A donor in a flat parabolic wire and a perpendicular magnetic field

The confinement has ω_x = 0.25, and B = 0.5 lies along z. In effective atomic units and without spin, H = ½(p + A)² + 0.03125x² − 1/r, with A = (0, ½x). Enclose E, the lowest level with odd parity under (x, y) → (−x, −y), in the 2D continuum.

Bounds, including intermediate ones, are rounded outwards (lower ones down, upper ones up). Gaps and percentages come from the printed numbers.

Expanded, H = H₀ − 1/r with H₀ = ½p² + (5/32)x² + ½x p_y. Its normal modes have Ω⁴ − 0.3125Ω² = 0, or Ω = 0 and 0.5590. So its spectrum in the sector starts at E₀ ≈ 0.2795.

By the diamagnetic inequality, 0.4995(p + A)² − 1/r ≥ −2/0.999. The rest of H is at least 0.0039, so E ≥ −1.9982. Giving 0.095p² to the attraction puts its level n = 3/2 at −(2/9)/0.19. Then H₀ − 0.095p² has Ω⁴ − 0.253125Ω² = 0, or Ω = 0 and 0.5031, so it's at least 0.2515. Together, E ≥ −0.9181. From above, the trial function r e^(−λr) with n, m = 3/2, −1 has ⟨H⟩ = 0.5λ² − (2/3)λ − 0.25 + (25/64)/λ², and λ = 1.2 gives E ≤ −0.0587.

To prove E ≥ ε, show that H − ε has no negative eigenvalue. For a share t of the kinetic energy, write H − ε = [t(p² + λ²)/2 − 1/r] + W. The bracket is diagonal in the Sturmians, which are Coulomb functions with the common exponent λ and ⟨1/r⟩ = 1. Its entries are tλn − 1, with n = radial nodes + |m| + ½, so only the first few are negative. If W ≥ 0, then W ≥ WP(PWP)⁻¹PW for any projector P (Aronszajn), and with P on a few Sturmians that leaves a finite matrix.

Now P takes all Sturmians with n ≤ N. The upper bound is Rayleigh–Ritz's in the same shells, with its own λ, and both are checked in interval arithmetic.
N | functions | λ | t | lower | upper | gap/binding | seconds, given λ
3/2 | 2 | 2.5 | 0.2 | −0.38 | −0.10 | 0.56 | 0.01
5/2 | 4 | 2.3 | 0.19 | −0.252 | −0.148 | 0.21 | 0.01
7/2 | 8 | 2.3 | 0.182 | −0.229 | −0.192 | 0.074 | 0.02
11/2 | 18 | 2.3 | 0.1788 | −0.2199 | −0.2130 | 0.014 | 0.02
15/2 | 32 | 2.3 | 0.178 | −0.21834 | −0.21658 | 0.0035 | 0.02
21/2 | 60 | 2.3 | 0.178 | −0.21764 | −0.217392 | 5.0e-4 | 0.03
29/2 | 112 | 2.3 | 0.178 | −0.217478 | −0.2174619 | 3.2e-5 | 0.05
41/2 | 220 | 2.3 | 0.17 | −0.21746473 | −0.21746459 | 2.8e-7 | 0.07
With E₀ ≈ 0.279508497, the binding energy obeys 0.49697308 ≤ E₀ − E ≤ 0.49697323, and relative gaps use its lower end. The earlier lower bounds fall short of the best upper one by 358% (diamagnetic inequality) and 141% (shared kinetic energy).

Keeping only the lowest angular momenta, at N = 29/2 and the same λ, with t searched afresh:
max abs(m) | its weight in ψ at N = 41/2 (uncertified) | lower | upper
1 | 0.9483 | −0.235 | −0.173
3 | 0.0477 | −0.2198 | −0.2115
5 | 0.0035 | −0.21822 | −0.2164
7 | 3.7e-4 | −0.21769 | −0.21726
9 | 5.0e-5 | −0.217536 | −0.217426

The best Ritz function's moments (uncertified), with the first trial's in brackets, are ⟨1/r⟩ ≈ 0.660 (0.800), ⟨x²⟩ ≈ 1.63 (1.74), ⟨y²⟩ ≈ 2.62 (1.74) and ⟨L_z⟩ ≈ −0.773 (−1.00).

Varying B:
B | E₀ | binding at least | at most
0.175 | 0.1526 | 0.34668 | 0.34669
0.35 | 0.2151 | 0.42999 | 0.43000
0.5 | 0.2795 | 0.49697 | 0.49698
0.7 | 0.3717 | 0.57683 | 0.57690

The sector's lowest level of H + gx² is concave in g, and its slope is the mean ⟨x²⟩. So the chords between lower bounds at ±g and E ≤ −0.21746459 enclose that mean.
g | lower at g | lower at −g | mean ≥ | ≤
0.009 | −0.20328232 | −0.23273010 | 1.57 | 1.70
0.0009 | −0.21600133 | −0.21893889 | 1.625 | 1.639
0.00009 | −0.21731791 | −0.21761166 | 1.6297 | 1.6342